Driven Jaynes–Cummings model with a Kerr term: third level of a sector

A doublet (σz = ±1, σ₊ = σ₋† = |↑⟩⟨↓|) couples to an untruncated oscillator a. In units of a's quantum,
H = a†a + 0.1σz + 0.05a†²a² + 0.4(aσ₊ + a†σ₋) + 0.25(σ₊ + σ₋).
Enclose the third-lowest eigenvalue E among the states that H connects to |0,↓⟩ (no quanta).

Bounds are rounded outwards (lower ones down, upper ones up). Gaps come from the printed numbers.

aσ₊ annihilates |0,↓⟩, and σ₊ and a†σ₋ alternately generate |0,↓⟩, |0,↑⟩, |1,↓⟩, |1,↑⟩, |2,↓⟩, …. In this chain d(n) = ⟨n|H|n⟩ and β(n) = ⟨n−1|H|n⟩², counting sites from 0.
|j,↓⟩: d(2j) = 0.05j² + 0.95j − 0.1, β(2j) = 0.16j.
|j,↑⟩: d(2j+1) = 0.05j² + 0.95j + 0.1, β(2j+1) = 0.0625.
Thus d = −0.1, 0.1, 0.9, 1.1, 2, 2.2, 3.2, 3.4, … and β = 0, 0.0625, 0.16, 0.0625, 0.32, 0.0625, 0.48, 0.0625, ….

For any weight q > 0, a link can lower the energy by at most qψ(n)² + (β/q)ψ(n−1)², by a completed square. So H ≥ diag R, with R(n) = d(n) − q(n) − β(n+1)/q(n+1) and q(0) = 0. For the tail, q(2j) = 0.5j and q(2j+1) = 0.5 give
R(2j) = 0.05j² + 0.95j − 0.1 − 0.5j − 0.125 = 0.05j² + 0.45j − 0.225,
R(2j+1) = 0.05j² + 0.95j + 0.1 − 0.5 − 0.32 = 0.05j² + 0.95j − 0.72.
Beyond site 6, R(n) ≥ R(8) = 2.375 ≥ x = 0.712, so there the pivots of H − x, eliminated inwards by p(n) = d(n) − x − β(n+1)/p(n+1), are at least q(n). From q(7) = 0.5, rounding down:
p(6): 2.488 − 0.0625/0.5 → 2.363
p(5): 1.488 − 0.48/2.363 → 1.284
p(4): 1.288 − 0.0625/1.284 → 1.239
p(3): 0.388 − 0.32/1.239 → 0.129
p(2): 0.188 − 0.0625/0.129 → −0.297
p(1): −0.612 + 0.16/0.297 → −0.074
p(0): −0.812 + 0.0625/0.074 → 0.032
With two negative pivots, Sylvester's law of inertia allows at most two levels below x, so E ≥ 0.712.

Cutting the chain after site 6 can only raise each level (Ritz). At x = 0.714, rounding up:
p(6): 2.486 → 2.486
p(5): 1.486 − 0.48/2.486 → 1.293
p(4): 1.286 − 0.0625/1.293 → 1.238
p(3): 0.386 − 0.32/1.238 → 0.128
p(2): 0.186 − 0.0625/0.128 → −0.302
p(1): −0.614 + 0.16/0.302 → −0.084
p(0): −0.814 + 0.0625/0.084 → −0.069
Three are negative, so E < 0.714.

Likewise, with more digits and enough sites to converge, for levels 1 to 4:
level | uncoupled | lower | upper
1 | −0.1 | −0.3203 | −0.3202
2 | 0.1 | 0.1340 | 0.1341
3 | 0.9 | 0.7129 | 0.7130
4 | 1.1 | 1.1781 | 1.1782
Levels 1 and 2 stay at least 0.454 apart.

Levels 2 to 4 have the mean spacing D ≈ 0.522. Each row is a separate certificate, whose pivots keep more digits than the worked ones.
last site kept | lower (pivots) | upper (chain cut there) | gap/D | time
2 | 0.28 (tail) | 1.08 | 1.5 | 2 ms
3 | 0.66 | 0.87 | 0.40 | 3 ms
4 | 0.702 | 0.719 | 0.033 | 3 ms
5 | 0.7122 | 0.7138 | 0.0031 | 4 ms
7 | 0.7129384 | 0.7129397 | 2.5e-6 | 4 ms
8 | 0.712939053 | 0.712939075 | 4.2e-8 | 4 ms
(tail): set by the least R further out.

The uncertified eigenvector's largest weights are 61% on |1,↑⟩, 16% on |1,↓⟩ and 13% on |2,↓⟩, with ⟨a†a⟩ ≈ 1.03 and ⟨σz⟩ ≈ 0.406.